Proving Temple's hypothesis for ¹A₁′, ³E₁′ and ¹E₁′ in two electrons on five charges 3/2 (regular pentagon, R = 1.5 bohr)

Two electrons move in the continuum around fixed point charges: X(1), X(2), X(3), X(4) and X(5) go round a regular pentagon of side R, where R = 1.5. In atomic units Ĥ = h₁ + h₂ + 1/r₁₂, with h = −∇²/2 − (3/2)/r_X(1) − (3/2)/r_X(2) − (3/2)/r_X(3) − (3/2)/r_X(4) − (3/2)/r_X(5). Energies omit the Coulomb energy among the centres, 5·(9/4)/1.5 + 5·(9/4)/2.427 ≈ 12.135. The point group is D5h, with X(1) at (1.28, 0, 0) and the others placed by symmetry. In each of the sectors ¹A₁′ (totally symmetric), ³E₁′ (transforming like x) and ¹E₁′, the levels are E₀ ≤ E₁ ≤ …, with each multiplet counted once. How much repulsion must a bound on E₁ keep for Temple's inequality to bound E₀?

Bounds are rounded outwards (lower ones and ρ down, upper ones up). Gaps and widths come from the printed numbers, and the gaps are rounded up.

For a normalized ψ of K symmetrized correlated Gaussians, λ = ⟨Ĥ⟩ is an upper bound and r = (Ĥ − λ)ψ is the residual. If λ < ρ ≤ E₁, then (Ĥ − E₀)(Ĥ − ρ) ≥ 0, which gives Temple's E₀ ≥ λ − ‖r‖²/(ρ − λ). Even with half its kinetic energy, h is certified to stay above −6.4. So with T the electrons' kinetic energy and any s > 0, Ĥ + c ≥ (T + s)/2 for c = 12.8 + s/2. Dividing the product by Ĥ + c discounts the residual's short wavelengths, and gives the weighted bound E₀ ≥ λ − μ(ρ + c)/(ρ − λ) for a certified μ ≥ 2⟨r|(T + s)⁻¹|r⟩. Both norms are rounded up far enough to cover the rounding of λ.

The states of h below −1.52 are counted by the eigenvalues above 1 of its Birman–Schwinger kernel. Expanding that in 1425 Sturmians, with a bound on the rest, shows that eigenvalue number 24 is at most 0.965, so there are only 23: 4×a₁′ + 3×e₁′ + 3×e₂′ + 3×a₂″ + e₁″ + e₂″. Gaussian orbitals |i⟩ approximate those, and e₁″ + 2×a₁′ + e₁′ + e₂′ more, marked °, allow for correlation. Bounds on their residuals prove h ≥ Σ eᵢ|i⟩⟨i| − 1.52(1 − P), where P projects on all 31. These are the main ones used below, with their radius about the centre of charge and their e:

orbital | √⟨r²⟩ | e
1a₁′ | 1.24 | −5.010
1e₁′ | 1.46 | −4.282
1e₂′ | 1.67 | −3.313
2a₁′ | 1.9 | −2.772
2e₁′ | 2.7 | −2.137
2e₂′ | 2.3 | −2.037
3e₂′ | 3.3 | −1.672
4e₁′° | 2.5 | −1.132
4e₂′° | 2.4 | −1.039

Without repulsion a configuration has its bare energy, the sum of its e. A state with an electron outside P is only known to lie above −5.010 − 1.52 = −6.530, a ceiling on every bound from these orbitals. Bazley's projection restores part of the repulsion: by Cauchy–Schwarz, 1/r₁₂ is at least the operator that is (Q r₁₂ Q)⁻¹ on a set Q of configurations and 0 elsewhere, so that replacement lowers every level. A bound is set either by an eigenvalue of the matrix inside Q or by something left outside. Q starts from the lowest two configurations. Each later step adds the lowest one outside if that holds the bound down, and otherwise the one that gains most at that step. The first few give a certificate: with their bare energies D on a diagonal and a rounded matrix M ≥ Q r₁₂ Q, completing squares in D + M⁻¹ − x leaves as many negative ones as there are eigenvalues below x. That is done with the exact M⁻¹ and shown rounded, without terms under 0.0005, and rounding M and x can leave it a little below the table's row for the same configurations. The conclusions use each table's last row, and not these short certificates. Each table also shows how far below λ the two bounds on E₀ fall with that ρ, rounded up.

¹A₁′ has 6·7/2 (a₁′⊗a₁′) + 4·5/2 (e₁′⊗e₁′) + 4·5/2 (e₂′⊗e₂′) + 3·4/2 (a₂″⊗a₂″) + 2·3/2 (e₁″⊗e₁″) + 1·2/2 (e₂″⊗e₂″) = 51 configurations. With K = 128 (84 s), λ = −9.3044219, ‖r‖² = 0.0381, s = 2, c = 13.8 and μ = 2.73×10⁻⁶.

added to Q | its bare energy | ρ set by | ρ | ρ − λ | Temple gap | weighted gap
nothing |  | (1e₁′)² | −8.564 | 0.7404219 | 0.0515 | 0.0000194
(1a₁′)² | −5.010 − 5.010 = −10.020 | (1e₁′)² | −8.564 | 0.7404219 | 0.0515 | 0.0000194
(1e₁′)² | −4.282 − 4.282 = −8.564 | Q's matrix | −7.943 | 1.3614219 | 0.0280 | 0.0000118
(1e₂′)² | −3.313 − 3.313 = −6.626 | Q's matrix | −7.906 | 1.3984219 | 0.0273 | 0.0000116
1e₁′ 2e₁′ | −4.282 − 2.137 = −6.419 | Q's matrix | −7.892 | 1.4124219 | 0.0270 | 0.0000115
1e₁′ 4e₁′° | −4.282 − 1.132 = −5.414 | Q's matrix | −7.885 | 1.4194219 | 0.0269 | 0.0000114
1e₂′ 3e₂′ | −3.313 − 1.672 = −4.985 | Q's matrix | −7.882 | 1.4224219 | 0.0268 | 0.0000114
all 51 |  | Q's matrix | −7.850 | 1.4544219 | 0.0262 | 0.0000112

Dropping the repulsion already gives ρ > λ. For the first three, with x = −7.907:

rows of M | rows of M⁻¹, to four decimals | diagonal of D + M⁻¹ − x
1.617  −0.502  −0.064 | 0.6853  0.2063  0.0716 | −1.4277
−0.502  1.834  −0.480 | 0.2063  0.6440  0.1614 | −0.0130
−0.064  −0.480  1.997 | 0.0716  0.1614  0.5418 | 1.8228

The quadratic form is about 1.823(v₃ + 0.039v₁ + 0.089v₂)² − 1.430(v₁ − 0.140v₂)² + 0.0006v₂². Outside Q nothing is below 1a₁′ 2a₁′ at −7.782, so E₁ ≥ −7.907, against the table's −7.906.

³E₁′ has 6·4 (a₁′⊗e₁′) + 4·4 (e₁′⊗e₂′) + 4·3/2 (e₂′⊗e₂′) + 3·2 (a₂″⊗e₁″) + 2·1 (e₁″⊗e₂″) = 54 configurations. With K = 128 (80 s), λ = −8.7776040, ‖r‖² = 0.0647, s = 2, c = 13.8 and μ = 7.45×10⁻⁶.

added to Q | its bare energy | ρ set by | ρ | ρ − λ | Temple gap | weighted gap
nothing |  | 1e₁′ 1e₂′ | −7.595 | 1.1826040 | 0.0548 | 0.0000391
1a₁′ 1e₁′ | −5.010 − 4.282 = −9.292 | 1e₁′ 1e₂′ | −7.595 | 1.1826040 | 0.0548 | 0.0000391
1e₁′ 1e₂′ | −4.282 − 3.313 = −7.595 | 1a₁′ 2e₁′ | −7.147 | 1.6306040 | 0.0397 | 0.0000304
1a₁′ 2e₁′ | −5.010 − 2.137 = −7.147 | Q's matrix | −7.095 | 1.6826040 | 0.0385 | 0.0000297
1e₂′ 2e₂′ | −3.313 − 2.037 = −5.350 | Q's matrix | −7.082 | 1.6956040 | 0.0382 | 0.0000296
1e₂′ 4e₂′° | −3.313 − 1.039 = −4.352 | Q's matrix | −7.076 | 1.7016040 | 0.0381 | 0.0000295
1e₁′ 3e₂′ | −4.282 − 1.672 = −5.954 | Q's matrix | −7.070 | 1.7076040 | 0.0379 | 0.0000294
all 54 |  | Q's matrix | −7.059 | 1.7186040 | 0.0377 | 0.0000293

Dropping the repulsion already gives ρ > λ. For the first three, with x = −7.099:

rows of M | rows of M⁻¹, to four decimals | diagonal of D + M⁻¹ − x
2.13  −0.34  −0.26 | 0.4869  0.0774  0.0417 | −1.7061
−0.34  2.08  0.11 | 0.0774  0.4941  −0.0121 | −0.0019
−0.26  0.11  2.83 | 0.0417  −0.0121  0.3577 | 0.3097

The quadratic form is about −1.706(v₁ − 0.045v₂ − 0.024v₃)² + 0.311(v₃ − 0.033v₂)² + 0.0012v₂². Outside Q nothing is below 1e₁′ 2a₁′ at −7.054, so E₁ ≥ −7.099, against the table's −7.095.

¹E₁′ has 6·4 (a₁′⊗e₁′) + 4·4 (e₁′⊗e₂′) + 4·5/2 (e₂′⊗e₂′) + 3·2 (a₂″⊗e₁″) + 2·1 (e₁″⊗e₂″) + 1·2/2 (e₂″⊗e₂″) = 59 configurations. With K = 128 (77 s), λ = −8.4576431, ‖r‖² = 0.0720, s = 2, c = 13.8 and μ = 1.73×10⁻⁵.

added to Q | its bare energy | ρ set by | ρ | ρ − λ | Temple gap | weighted gap
nothing |  | 1e₁′ 1e₂′ | −7.595 | 0.8626431 | 0.0835 | 0.0001245
1a₁′ 1e₁′ | −5.010 − 4.282 = −9.292 | 1e₁′ 1e₂′ | −7.595 | 0.8626431 | 0.0835 | 0.0001245
1e₁′ 1e₂′ | −4.282 − 3.313 = −7.595 | 1a₁′ 2e₁′ | −7.147 | 1.3106431 | 0.0550 | 0.0000879
1a₁′ 2e₁′ | −5.010 − 2.137 = −7.147 | 1e₁′ 2a₁′ | −7.054 | 1.4036431 | 0.0513 | 0.0000832
1e₁′ 2a₁′ | −4.282 − 2.772 = −7.054 | Q's matrix | −7.040 | 1.4176431 | 0.0508 | 0.0000825
1e₂′ 2e₂′ | −3.313 − 2.037 = −5.350 | Q's matrix | −7.027 | 1.4306431 | 0.0504 | 0.0000820
(1e₂′)² | −3.313 − 3.313 = −6.626 | Q's matrix | −7.015 | 1.4426431 | 0.0500 | 0.0000814
all 59 |  | Q's matrix | −6.984 | 1.4736431 | 0.0489 | 0.0000801

Dropping the repulsion already gives ρ > λ. For the first three, with x = −7.04:

rows of M | rows of M⁻¹, to four decimals | diagonal of D + M⁻¹ − x
1.412  −0.451  −0.297 | 0.7785  0.1702  0.0754 | −1.4735
−0.451  2.010  0.118 | 0.1702  0.5360  −0.0045 | −0.0190
−0.297  0.118  2.800 | 0.0754  −0.0045  0.3653 | 0.2583

The quadratic form is about −1.474(v₁ − 0.116v₂ − 0.051v₃)² + 0.262(v₃ + 0.016v₂)² + 0.0006v₂². Outside Q nothing is below 1e₁′ 2a₁′ at −7.054, so E₁ ≥ −7.054.

Below, E₀ is enclosed by λ and the smallest gap. Separate Ritz calculations bound E₁ from above. The width of E₀'s enclosure is given relative to the ionization energy (the ion's ground energy, from a separate trial function, less this level's upper bound: −5.010 + 9.304 = 4.294 for ¹A₁′, −5.010 + 8.777 = 3.767 for ³E₁′, −5.010 + 8.457 = 3.447 for ¹E₁′).

sector | leading configurations of E₀ → E₁ (uncertified) | E₀ | width | E₁ | E₁ − E₀
¹A₁′ | (1a₁′)² (96%) → (1e₁′)² (92%) | [−9.3044331, −9.3044219] | 0.00026% | [−7.85, −7.797] | [1.454, 1.508]
³E₁′ | 1a₁′ 1e₁′ (99%) → 1e₁′ 1e₂′ (98%) | [−8.7776333, −8.7776040] | 0.00078% | [−7.059, −7.032] | [1.718, 1.746]
¹E₁′ | 1a₁′ 1e₁′ (95%) → 1e₁′ 1e₂′ (83%) | [−8.4577232, −8.4576431] | 0.0023% | [−6.984, −6.923] | [1.473, 1.535]

The second Ritz value of ψ's Gaussians, −7.025 in ³E₁′ and −6.911 in ¹E₁′, is above E₁ and would be a false ρ. The lowest triplet is ³E₁′, as the same methods give ³A₂′ ≥ −8.013, ³E₂′ ≥ −7.784, ³A₂″ ≥ −7.611 and at least −7.275 in every other sector.